⁹⁶Cd in the p1/2–g9/2 shell model with a surface delta force, spin 2

⁹⁶Cd is modelled as ten protons and ten neutrons outside an inert ⁷⁶Sr core, in the finite basis of the orbits 1p1/2 and 0g9/2 at ε = 0 and 0.9 MeV. They interact only through the surface delta force −4πA δ(Ω₁₂), with all radial integrals set to 1 and A = 0.25 MeV for pairs of isospin 0 and 0.2 MeV for isospin 1. Bound E, the lowest of the 28 levels with spin I = 2 and either parity.

Bounds are rounded outwards (lower ones down, upper ones up). Gaps come from the printed numbers.

Diagonal elements of the interaction V, in MeV:
p1/2–p1/2, J = 0, 1: −0.20, −0.25
p1/2–g9/2, J = 4, 5: −0.50, −0.27 (T = 0) and 0, −0.18 (T = 1)
g9/2–g9/2, J = 0…9: −1.00, −0.64, −0.24, −0.28, −0.13, −0.23, −0.07, −0.25, −0.04, −0.45
Between J = 0 pairs in p1/2, g9/2, V ≈ [−0.20, −0.45; −0.45, −1.00].

Average over all determinants of protons (p1/2)² (g9/2)⁸, neutrons (p1/2)² (g9/2)⁸. Pair counts times means of the unrounded V, isospin 0 then 1, are 3·(−0.250) + 3·(−0.200) for p1/2–p1/2, 16·(−0.375) + 48·(−0.100) for p1/2–g9/2 and 35.2·(−0.341) + 84.8·(−0.111) for g9/2–g9/2. With Σε = 14.4, this centroid, taken without regard to spin, is −19.17.

H is the sum over 190 pairs of V + (ε₁ + ε₂)/19, whose lowest eigenvalues, with their (J, T), are at least −1.123 (0⁺, 1), −0.728 (1⁺, 0), −0.453 (4⁻, 0), −0.359 (9⁺, 0), −0.226 (5⁻, 0), −0.185 (3⁺, 0), −0.155 (7⁺, 0) and −0.148 (2⁺, 1). So E ≥ 190·(−1.123) ≥ −213.37. By Yang's bound one pair state holds at most 20·6/(2·24) = 5/2 pairs, so filling the multiplets gives E ≥ (15/2)·(−1.123) + (15/2)·(−0.728) + (45/2)·(−0.453) + (95/2)·(−0.359) + (55/2)·(−0.226) + (35/2)·(−0.185) + (75/2)·(−0.155) + (45/2)·(−0.148) ≥ −59.73.

Minimizing ⟨H⟩ over two-body density matrices that obey necessary conditions gives a lower bound. Coupled to good angular momentum, the matrix has 18 entries, with ⟨I²⟩ = 6 (which fixes the spin only on average). D, Q and G require ⟨O†O⟩ ≥ 0 for O = aa, a†a† and a†a, and T1 and T2 require ⟨O†O + OO†⟩ ≥ 0 for a†a†a† and a†a†a, in blocks labelled by the rank, parity and isospin of O. Where a row's optimum clearly violates a block not yet imposed, one is named.
conditions | blocks, largest size | E ≥ | gap | violated eigenvalue | time
D | 14, 2 | −148.41 | 7202% | G(1⁺, 0): −19 | 10 ms
DQ | 28, 2 | −23.34 | 136% | G(9⁺, 0): −0.16 | 30 ms
DG | 38, 2 | −22.42 | 84% | Q(1⁺, 0): −0.12 | 30 ms
DQG | 52, 2 | −21.96 | 58% | T2(11/2⁺, 1/2): −0.049 | 40 ms
+T1 | 93, 5 | −21.96 | 58% | T2(11/2⁺, 1/2): −0.049 | 90 ms
+T2 | 140, 16 | −21.63 | 39% | – | 0.2 s
From above, diagonalization in the better parity sector (176 states, 0.1 s) gives −20.94. So −21.63 ≤ E ≤ −20.94 MeV, with the lower bound from the +T2 row, whose own certificate isn't printed. Gaps to that upper bound are shares of 1.77 MeV, the trial state's gain below the centroid.

In the trial state, the DQG certificate's squares make up its gap of 1.02 MeV (G 95%, Q 5%). Of its 24 G blocks, these matter most. Listed, from unrounded values, are the lowest eigenvalue at the DQ optimum, the MeV lost if the block is dropped, its squares' value in the trial state, and the main transitions in its leading square.
block | eigenvalue | loss | value | transitions
(5⁻, 0) | −0.15 | 0.16 | 0.08 | 84% g9/2→p1/2, 16% p1/2→g9/2
(0⁺, 1) | 0.09 | 0.12 | 0.001 | 72% g9/2→g9/2, 28% p1/2→p1/2
(5⁺, 0) | −0.15 | 0.076 | 0.25 | 100% g9/2→g9/2
(3⁺, 0) | −0.10 | 0.041 | 0.26 | 100% g9/2→g9/2

The orbits' occupations (uncertified), and the number of pairs in the fullest J = 0 isotriplet:
optimum | p1/2 | g9/2 | pairs
DQ | 3.73 | 16.27 | 5.85
DQG | 3.88 | 16.12 | 4.05
+T1 | 3.88 | 16.12 | 4.05
+T2 | 3.87 | 16.13 | 3.85
diagonalization | 3.94 | 16.06 | 3.06

The lowest level of each of these spins, with the same H, has these two lower bounds and upper bound:
I | DQG | +T2 | E ≤
0 | −21.91 | −21.64 | −21.59
2 | −21.96 | −21.63 | −20.94
4 | −21.90 | −21.55 | −20.67
6 | −21.80 | −21.42 | −20.51
8 | −21.65 | −21.23 | −20.43
10 | −21.43 | −20.98 | −19.62
These figures can't order I = 2 against I = 0. Above the I = 0 level, I = 4 lies at 0.04 to 0.97, I = 6 lies at 0.17 to 1.13 and I = 8 lies at 0.36 to 1.21 MeV, and I = 10 lies above it too. A mixture of the I = 0 and 8 trial states has the same ⟨I²⟩ as I = 2 and an energy of at most −21.49, so no further positivity condition could lift that spin's bound above that energy.